The 3pπ level of SH¹⁶⁺ at R = 1.5 bohr

An electron in ℝ³ has H = −½Δ − 16/r_A − 1/r_B in atomic units, with A and B fixed 1.5 apart. In ξ = (r_A+r_B)/1.5 and η = (r_B−r_A)/1.5, 3pπ has axial angular momentum m = 1, one node in ξ and no node in η. We enclose the 3pπ eigenvalue E.

Bounds are rounded outwards (lower ones down, upper ones up). Gaps and percentages come from the printed numbers, unless stated otherwise.

At R = 0 the level is the 3p state of charge 17, at −289/18. At large R, 3pπ becomes A's n = 3 parabolic state with n₁ = 1, n₂ = 0, at −128/9. The multipole series −128/9 − 1/R + 9/(32R²) + 9/(256R³) estimates −14.753, without proof.

With E = −(8/9)p², 2r_Ar_B(H−E) splits into
X = −∂(ξ²−1)∂ + 1/(ξ²−1) + p²(ξ²−1) − 25.5ξ on ξ > 1 and Y = −∂(1−η²)∂ + 1/(1−η²) + p²(1−η²) − 22.5η on |η| < 1.
Let α be X's second eigenvalue, and β Y's lowest. Both grow with p, and they cancel at the p of 3pπ. So any p and λ with α ≥ λ ≥ −β prove E ≥ −(8/9)p², and the reverse inequalities prove the reverse.

For a lower bound take p = 4.1 and λ = 3.1, and put ν = 25.5/2p = 255/82 and x = 8.2(ξ−1). Expand in Laguerre functions, f = √x e^(−x/2) Σ cₖLₖ⁽¹⁾(x), whose squared norms go as the binomials C(k+1,1). X is the diagonal 16.4(k+1) − ν(ν−1) − 25.5, plus D†D with D = x d/dx + x/2 − 173/82, minus 4.1/(x+16.4). D†D is a sum of squares that link neighbouring k. The last term is −1/4 plus more squares, since f²x/(x+16.4) is the minimum of (f−d)² + xd²/16.4 over a second series d with coefficients dₖ. Dropping the squares that reach k ≥ 3 can only lower X − 3.1. It leaves a diagonal tail ≥ 30.1 and this form, exact in the proof and rounded here:
−19.01c₀² − 5.222c₁² + 41.37c₂² + (1.610c₀ + 2c₁)² + 2(0.6098c₁ + 3c₂)² + 0.25(c₀ − d₀)² + 0.5(c₁ − d₁)² + 0.75(c₂ − d₂)² + 0.03049(d₀ − d₁)² + 0.09146(d₁ − d₂)².
Gaussian elimination, here and below on the exact form, gives the pivots 0.280 (d₀), −16.4 (c₀), 0.619 (d₁), 0.242 (c₁), 0.805 (d₂), 4.52 (c₂). Each negative one counts an eigenvalue under λ, and with one negative pivot, α ≥ 3.1.

On series Σ (2l+1)uₗPₗ⁽¹⁾(η) of associated Legendre functions, Y + 3.1 has the form Σ C(l+1,2)[(2l+1)(l²+l−19.4)uₗ² + 22.5(l+2)(uₗ−uₗ₊₁)² + 16.81(l+2)(l+3)(uₗ−uₗ₊₂)²/(2l+3)]. Dropping the squares that reach l ≥ 7 leaves a tail ≥ 36.6 and this symmetric 6×6 band matrix:
l | diagonal | to l+1 | to l+2 | pivot
1 | 55.64 | −67.5 | −40.34 | 55.6
2 | 280.6 | −270 | −144.1 | 199
3 | 1011 | −675 | −336.2 | 470
4 | 2865 | −1350 | −641.8 | 1011
5 | 5798 | −2363 | – | 1606
6 | 9174 | – | – | 557
With no negative pivot, β ≥ −3.1 and E ≥ −(8/9)(4.1)² ≥ −14.95.

For an upper bound keep every square, but set the coefficients with k ≥ 3 or l ≥ 7 to zero, which can only raise α and β. At p = 4.06, λ = 2.8 and ν = 1275/406, X − 2.8 gives
−19.03c₀² − 5.583c₁² + 40.34c₂² + (1.640c₀ + 2c₁)² + 2(0.6404c₁ + 3c₂)² + 3(−0.3596c₂)² + 0.25(c₀ − d₀)² + 0.5(c₁ − d₁)² + 0.75(c₂ − d₂)² + 0.03079(d₀ − d₁)² + 0.09236(d₁ − d₂)² + 0.1847d₂²,
with pivots 0.281 (d₀), −16.3 (c₀), 0.620 (d₁), −0.0156 (c₁), 1.38 (d₂), 734 (c₂), so α < 2.8. Y + 2.8 gives Σ C(l+1,2)[(2l+1)(l²+l−19.7)uₗ² + 22.5(l+2)(uₗ−uₗ₊₁)² + 16.4836(l+2)(l+3)(uₗ−uₗ₊₂)²/(2l+3)], which is about −5613 at (u₁, u₂, u₃, u₄, u₅, u₆) = (100, 62, 31, 13, 5, 1). So β < −2.8 and E < −14.65.

Keeping N Laguerre and L Legendre terms, and tuning p, gives these bounds on E. The spreads are the distances between the two bounds on α, and on β, at the true p.
N | L | α spread | β spread | lower | upper | gap/(−E) | time
0 | 0 | – | – | −32.8 | none | – | 5 ms
3 | 2 | 0.0009 | 23 | −26.9 | −11.4 | 105% | 10 ms
3 | 4 | 0.0009 | 6 | −18.6 | −14.3 | 29% | 7 ms
3 | 6 | 0.0009 | 0.3 | −14.93 | −14.75 | 1.2% | 7 ms
3 | 8 | 0.0009 | 0.004 | −14.7680 | −14.7655 | 0.017% | 5 ms
4 | 10 | 1×10⁻⁵ | 2×10⁻⁵ | −14.765821 | −14.765806 | 0.00010% | 6 ms
5 | 12 | 2×10⁻⁷ | 3×10⁻⁸ | −14.76580853 | −14.76580838 | 1.0×10⁻⁶% | 7 ms
The first row, with no squares, solves 8p + 12.75/p − 162.5625/p² = 46.25. With long cuts but one whole group of squares omitted, the bound is −19.8 without p²(1−η²) (34% too low), −17.9 without 22.5(1−η) (21% too low), −16.1 without D†D (9.0% too low) and −14.789 without the differences of the dₖ (0.16% too low). The estimate −14.753 was 0.087% too high.

Uncertified, the eigenfunctions of X and Y for 3pπ have ⟨ξ⟩ = 1.485, ⟨ξ²⟩ = 2.346, ⟨η⟩ = 0.790 and ⟨η²⟩ = 0.646. So ⟨1/r_A⟩ = (4/3)(1.485 + 0.790)/(2.346 − 0.646) = 1.78, ⟨1/r_B⟩ = (4/3)(1.485 − 0.790)/(2.346 − 0.646) = 0.545. Their unrounded values give ⟨−½Δ⟩ = 14.3 and, by the virial theorem, dE/dR = 0.29.

Changing the number of ξ nodes from 1, cuts that reach a gap of 0.01% before rounding give:
level | ξ, η nodes | p | N | L | E
2pπ | 0, 0 | 6.1 | 2 | 10 | [−32.662, −32.659]
3pπ | 1, 0 | 4.1 | 3 | 9 | [−14.767, −14.765]
4pπ | 2, 0 | 3.1 | 4 | 8 | [−8.4265, −8.4257]
5pπ | 3, 0 | 2.5 | 6 | 7 | [−5.4526, −5.4521]
6pπ | 4, 0 | 2.1 | 7 | 7 | [−3.8179, −3.8177]
Written as −289/(2(n−δ)²), their midpoints have the quantum defects δ ≈ −0.103, −0.128, −0.141, −0.148 and −0.152.